Ising model on the checkerboard lattice, with J₁, J₂, J₂′ and Y

The infinite checkerboard lattice consists of the integer points (x, y) with x + y odd, with metric R² = x² + y². Only symmetries that also keep the grid of points with x and y both even count. Each site has a spin σ = ±1, and H = Σ J σᵢσⱼ + Σ Y σᵢσⱼσₖσₗ, counting each pair once, with couplings labelled by symmetry class. Y acts on every image of the square (1,0), (0,1), (2,1), (1,2) (1/2 per site).

class | R² | example | pairs per site
1 | 2 | (1,0) to (0,1) | 2
2 | 4 | (−1,0) to (1,0) | 1
2′ | 4 | (0,1) to (2,1) | 1

Bound the ground-state energy per site, E₀, for (J₁, J₂, J₂′, Y) = (3, 2, 2, 1), (5, 1, 1, −1) and (−5, 1, −2, 1).

With spatial averages C = ⟨σᵢσⱼ⟩ and U = ⟨σᵢσⱼσₖσₗ⟩, the energy per site is E = 2J₁C₁ + J₂C₂ + J₂′C₂′ + (1/2)YU. An inequality that holds in every state of a small cluster can be averaged over all the cluster's symmetry images. That makes it a linear constraint on these moments in any configuration, periodic or not. Below, a, b, c, … are the values on a cluster's sites, in order, and brackets give the classes of their pairs. Each step adds a constraint that the last optimum violates, and minimizes E again. The steps were picked from a wider search, with the final certificate known.

For (3, 2, 2, 1), E = 6C₁ + 2C₂ + 2C₂′ + (1/2)U. Term by term, E ≥ −21/2 at the moments (C₁, C₂, C₂′, U) = (−1, −1, −1, −1).
On the right triangle a (−1,0), b (1,0), c (0,1) [ac, bc in class 1; ab in 2], ⟨(a+b+c)²⟩ = 3 + 4C₁ + 2C₂ ≥ 1, as the sum is odd, so L₁ = 1 + 2C₁ + C₂ ≥ 0. It was −2 at the last optimum; now linear programming gives E ≥ −13/2 at (−1, 1, −1, −1).
On the right triangle a (1,0), b (0,1), c (2,1) [ab, ac in 1; bc in 2′], (a+b+c)² ≥ 1 gives L₂ = 1 + 2C₁ + C₂′ ≥ 0. It was −2; now E ≥ −9/2 at (0, −1, −1, −1).
On the square a (1,0), b (0,1), c (2,1), d (1,2) [ab, ac, bd, cd in 1; ad, bc in 2′; abcd in U], ⟨(1−a)(1−b)(1−c)(1−d) + (1+a)(1+b)(1+c)(1+d)⟩ = 2 + 8C₁ + 4C₂′ + 2U, so L₃ = 1 + 4C₁ + 2C₂′ + U ≥ 0. It was −2; now E ≥ −7/2 at (0, −1, −1, 1).
The certificate is E + 7/2 = L₁ + L₃ + (1 + C₂) + (1/2)(1 − U), in which no term is negative. From above, a search of periodic cells suggests σ = −1 only where x + y ≡ 1 mod 4 (4-site √2×√2 cell). Per cell 4 of 8, 4 of 4 and 4 of 4 pairs are antiparallel, which matches the optimum, so E₀ = −7/2.
Relative to the ordering energy (a uniformly random configuration’s energy minus this one’s), 7/2, the gap went 200%, 86%, 29%, 0, and dropping one constraint reopens it to 57% (L₁) or 29% (L₃). For general couplings the multipliers are J₁ − J₂′ on L₁, J₂′/2 on L₃, J₂ + J₂′ − J₁ on (1 + C₂) and (J₂′ − Y)/2 on (1 − U). Varying J₂ alone, the proof holds for J₂ ≥ 1. Below 1 the structure is beaten by σ = −1 only where x ≡ 0 mod 2 (2-site cell), with moments (−1, 1, 1, 1).

For (5, 1, 1, −1), E = 10C₁ + C₂ + C₂′ − (1/2)U. With L₁ to L₃, E ≥ −17/2 at (−1, 1, 1, 1).
The certificate is E + 17/2 = L₁ + L₂ + 6(1 + C₁) + (1/2)(1 − U). Take σ = −1 only where x ≡ 0 mod 2 (2-site cell). Per cell 4 of 4, 0 of 2 and 0 of 2 pairs are antiparallel, which matches the optimum, so E₀ = −17/2.
Relative to the ordering energy, 17/2, dropping one constraint reopens the gap to 24% (L₁). Dropping just L₂ costs nothing. As C₂′ = 1 + L₂ − 2(1 + C₁), and C₂′ ≤ 1 always, any configuration within ε of E₀ has 1 − (1/3)ε ≤ C₂′ ≤ 1.

For (−5, 1, −2, 1), E = −10C₁ + C₂ − 2C₂′ + (1/2)U. With L₁ to L₃, E ≥ −27/2 at (1, −1, 1, −1).
On the sites of L₁, (a+b−c)² ≥ 1 gives L₄ = 1 − 2C₁ + C₂ ≥ 0. It was −2; now E ≥ −23/2 at (1, 1, 1, −1).
On the square a (1,0), b (0,1), c (2,1), d (1,2), add these lines, whose means follow the arrows:
  −(ad + bc) → −2C₂′
  abcd → U
Over 2⁴ states the least sum is −1, so L₅ = 1 − 2C₂′ + U ≥ 0. It was −2; now E ≥ −21/2 at (1, 1, 1, 1).
The certificate is E + 21/2 = L₄ + (1/2)L₅ + 8(1 − C₁) + (1 − C₂′). Take σ = +1 everywhere. Per cell 0 of 4, 0 of 2 and 0 of 2 pairs are antiparallel, which matches the optimum, so E₀ = −21/2.
Relative to the ordering energy, 21/2, the gap went 29%, 9.5%, 0, and dropping one constraint reopens it to 19% (L₄) or 9.5% (L₅). For general couplings the multipliers are J₂ on L₄, Y/2 on L₅, −2J₁ − 2J₂ on (1 − C₁) and −J₂′ − Y on (1 − C₂′). Varying J₂′ alone, the proof holds for J₂′ ≤ −1.

The searches whose results were kept took 0.5 s.